Barta bounds for the 5gπ level of SiH¹⁴⁺ at R = 2

An electron in ℝ³ has H = −½Δ − 14/r_A − 1/r_B in atomic units, with A and B fixed 2 apart. With ξ = (r_A+r_B)/2 and η = (r_B−r_A)/2, 5gπ is ρe^(iφ)f(ξ)g(η), in cylindrical ρ and φ, where f has no node and g has 3 nodes. We enclose its energy E without any integral.

Bounds are rounded outwards (lower ones down, upper ones up). Gaps come from the printed bounds.

For E = −(1/2)p², 2r_Ar_B(H−E) acts on fg as the sum of
X = −(ξ²−1)∂² − 4ξ∂ + p²(ξ²−1) − 30ξ and Y = −(1−η²)∂² + 4η∂ + p²(1−η²) − 26η.
X's lowest eigenvalue α and Y's fourth β grow with p and cancel at 5gπ, so α + β ≥ 0 at some p proves E ≥ −(1/2)p². Barta's inequality, applied between the nodes, keeps them within the ranges of Xf/f and Yg/g for trial functions with the right numbers of nodes. These ratios have poles unless Xf and Yg vanish at the nodes.

From below, take p = 3.8, t = (ξ−1)/(ξ+1) in [0,1), and f = (ξ+1)^(1.95) e^(−3.8ξ). Then Xf/f has the term (7.6×3.95 − 30)ξ ≥ 0.02, and the rest is −18.72 − 5.753t, which runs from −18.720 at t = 0 to −24.473 at 1. Adding the ξ term's 0.02, α ≥ −24.46.
Put g = (η+0.08)(η−0.54)(η−0.87)exp(∫v dη) with v = ℓ + (η+0.08)(η−0.54)(η−0.87)(0.1), where ℓ ≈ 2.575 + 0.853η − 0.320η² has the least degree that makes Yg vanish at −0.08, 0.54 and 0.87. Then Yg/g = 14.44 − 26η − 14.44η² − (1−η²)(7.537 + 3.676η − 1.245η² − 0.288η³ + 0.382η⁴ − 0.091η⁵ + 0.01η⁶) + 4η(2.579 + 0.888η − 0.453η² + 0.1η³) − (−21.790 − 19.492η − 3.737η² + 2.449η³ − 0.6η⁴), the last bracket coming from differentiating the factor (η+0.08)(η−0.54)(η−0.87). That is
28.693 + 0.130η + 1.632η² − 0.296η³ − 0.627η⁴ − 0.198η⁵ + 0.372η⁶ − 0.091η⁷ + 0.01η⁸,
whose turning and end values are 30.534 at η = −1, 28.690 at −0.04 and 29.625 at 1. So β ≥ 28.69, α + β ≥ 4.23, and E ≥ −(1/2)(3.8)² ≥ −7.22. Here and below, coefficients are shown rounded, but each step and value uses the exact ones.

From above, take p = 2.5, and f = (ξ+1)^(4) e^(−2.5ξ). Then Xf/f has the term (5×6 − 30)ξ = 0, and the rest is −28 − 20t, which runs from −28.000 at t = 0 to −48.000 at 1. So α ≤ −28.00.
Put g = (η+0.08)(η−0.51)(η−0.86)exp(∫v dη) with v = ℓ + (η+0.08)(η−0.51)(η−0.86)(−0.01), where ℓ ≈ 2.568 − 0.328η + 0.539η² has the least degree that makes Yg vanish at −0.08, 0.51 and 0.86. Then Yg/g = 6.25 − 26η − 6.25η² − (1−η²)(6.262 − 0.599η + 2.912η² − 0.417η³ + 0.311η⁴ − 0.011η⁵ + 0.0001η⁶) + 4η(2.568 − 0.331η + 0.552η² − 0.01η³) − (−25.378 − 12.362η + 0.525η² − 3.284η³ + 0.06η⁴)
= 25.367 − 2.769η − 4.752η² + 5.308η³ + 2.501η⁴ − 0.406η⁵ + 0.311η⁶ − 0.011η⁷ + 0.0001η⁸,
whose turning and end values are 21.305 at η = −1, 25.696 at −0.22, 23.436 at 0.63 and 25.550 at 1. So β ≤ 25.70, α + β ≤ −2.3, and E ≤ −(1/2)(2.5)² ≤ −3.12.

At p = 3.8, β's floor 28.69 becomes 25.32 with the node −0.08 at −0.13, 20.32 with the node −0.08 at −0.03, −2.18 with the node 0.54 at 0.49, 3.31 with the node 0.54 at 0.59, −32.01 with the node 0.87 at 0.82, −88.81 with the node 0.87 at 0.92 and 28.78 without the coefficient 0.1. A floor can rise here because the certificate's numbers were rounded. Without (ξ+1)^(1.95), Xf/f would fall like −14.8ξ and give no bound.

Tuning p, the nodes and the polynomials in the two exponents, of the listed degrees in t and η, gives these bounds on E. It starts from a fit to the finite-difference results below. The slack is how far the floors lie under α and β at the true p.
degrees | lower | upper | gap/(−E) | slack under α, β | time
0, 3 | −6.17 | −3.94 | 48% | 9, 0.08 | 0.1 s
0, 4 | −6.15 | −3.94 | 48% | 9, 0.009 | 0.1 s
1, 5 | −4.64 | −4.41 | 5.0% | 0.09, 0.0006 | 0.1 s
1, 6 | −4.64 | −4.41 | 5.0% | 0.09, 4×10⁻⁵ | 0.2 s
2, 7 | −4.6210 | −4.6112 | 0.21% | 0.03, 3×10⁻⁵ | 0.2 s
3, 9 | −4.6150 | −4.6135 | 0.033% | 0.0009, 1×10⁻⁶ | 0.2 s
4, 11 | −4.61479 | −4.61467 | 0.0026% | 0.0003, <10⁻⁶ | 0.3 s

Finite differences, uncertified, give E ≈ −4.61472 and α = −β ≈ −26.22, with g vanishing at η ≈ −0.076, 0.522 and 0.863.